How strongly can an electron–hole liquid bind?

Electrons of charge −1 and principal masses 1, 1 and 20 neutralize holes of charge 1 and principal masses 50, 50 and 150, in three dimensions, with Coulomb forces, in Hartree units. Both are fermions, whose numbers of flavours (spins and valleys, electrons first) are (2, 1), (2, 2), (4, 8), (6, 4) or (12, 1). We bound e, the least energy per hole over all numbers of particles.

The ratios of lower to upper bounds come from the printed numbers, and are rounded up.

Freeze one species, and let the other, with ν flavours and density ρ, move among them. By the Lieb–Thirring inequality its kinetic energy is at least K∫ρ^(5/3), with K = 0.3(6π²/(1.456ν))^(2/3)/m, where the geometric mean mass m is 2.715 for electrons and 72.12 for holes. Each step is rounded to the safe side.

Baxter's inequality bounds the whole Coulomb energy by −pΣ1/Dᵢ, Dᵢ being a moving particle's distance to the nearest frozen one, and p = 3. Add and subtract μ for each moving particle. Minimizing over ρ, the well (p/r − μ)₊ around each frozen particle costs at most w/√μ, with w = (π²/2)(0.6/K)^(3/2)p³. So e ≥ −μ − w/√μ.

Flavours | (2, 1) | (2, 2) | (4, 8) | (6, 4) | (12, 1)
electrons move: K | 0.8232 | 0.8232 | 0.5186 | 0.3957 | 0.2493
w | 82.91 | 82.91 | 165.9 | 248.8 | 497.5
best μ | 12.0 | 12.0 | 19.0 | 24.9 | 39.6
e ≥ | −36.0 | −36.0 | −57.1 | −74.8 | −119
holes move: K | 0.04919 | 0.03099 | 0.01229 | 0.01952 | 0.04919
w | 5677 | 11351 | 45450 | 22707 | 5677
best μ | 200 | 318 | 802 | 505 | 200
e ≥ | −602 | −955 | −2407 | −1516 | −602

Thomas–Fermi theory keeps the screening. By Teller's theorem its molecules lie above their separate atoms. For an atom of charge z, any screened potential zχ(br)/r with χ(0) = 1 gives E ≥ −1.6π(0.6/K)^(3/2)z^(5/2)I/√b − z²bJ/2, with I = ∫χ^(5/2)dy/√y and J = ∫χ′²dy. The best b turns that into −cz^(7/3)/K.

χ(y) | I, a Beta function | J | c ≤
(1 − y), cut at 1 | B(1/2, 7/2) = 0.9817 | 1 | 2.609
(1 − y)², cut at 1 | B(1/2, 6) = 0.7388 | 4/3 | 2.376
(1 + y)^(−3/2) | B(1/2, 13/4) = 1.022 | 9/16 | 2.212
(1 + y)^(−9/2) | B(1/2, 43/4) = 0.5469 | 81/40 | 2.235

By the Lieb–Oxford inequality, exchange and correlation gain at most 1.64∫ρ^(4/3). A share x of the kinetic energy caps that at 1.64²/(4xK) for each moving particle. So e ≥ −a/(1 − x) − s/x, which at best is −(√a + √s)², with the atoms' a = 2.212/K and s = 0.6724/K. Finally, split H = (T₁ + θV) + (T₂ + (1 − θ)V) to use both kinetic energies. Bounds −A and −B go with the coupling's square, so e ≥ −θ²A − (1 − θ)²B, or −AB/(A + B) at best.

Flavours | (2, 1) | (2, 2) | (4, 8) | (6, 4) | (12, 1)
electrons move: a | 2.688 | 2.688 | 4.266 | 5.591 | 8.873
s | 0.8169 | 0.8169 | 1.297 | 1.700 | 2.698
e ≥ | −6.47 | −6.47 | −10.3 | −13.5 | −21.4
holes move: a | 44.97 | 71.38 | 180.0 | 113.4 | 44.97
s | 13.67 | 21.70 | 54.72 | 34.45 | 13.67
e ≥ | −109 | −172 | −434 | −273 | −109
electrons' θ, by Teller | 0.94 | 0.96 | 0.98 | 0.95 | 0.84
e ≥, both, by Baxter | −34.0 | −34.7 | −55.8 | −71.3 | −99.4
e ≥, both, by Teller | −6.11 | −6.24 | −10.1 | −12.9 | −17.9

From above, distant excitons with a spherical 1s orbital and the direction-averaged reduced mass 900/629 give e ≤ −0.7154. Fermi seas at hole density n give tn^(2/3) − un^(1/3), or −u²/(4t) at best.

Flavours | (2, 1) | (2, 2) | (4, 8) | (6, 4) | (12, 1)
t, kinetic | 1.121 | 1.098 | 0.6822 | 0.5337 | 0.3836
u, exchange | 1.525 | 1.338 | 0.9443 | 1.000 | 1.247
e ≤, seas | −0.518 | −0.407 | −0.326 | −0.468 | −1.01
best lower/best upper | 8.55 | 8.73 | 14.2 | 18.1 | 17.8

So the matter is stable, and its binding is known to within a factor that runs from 8.55 to 18.1.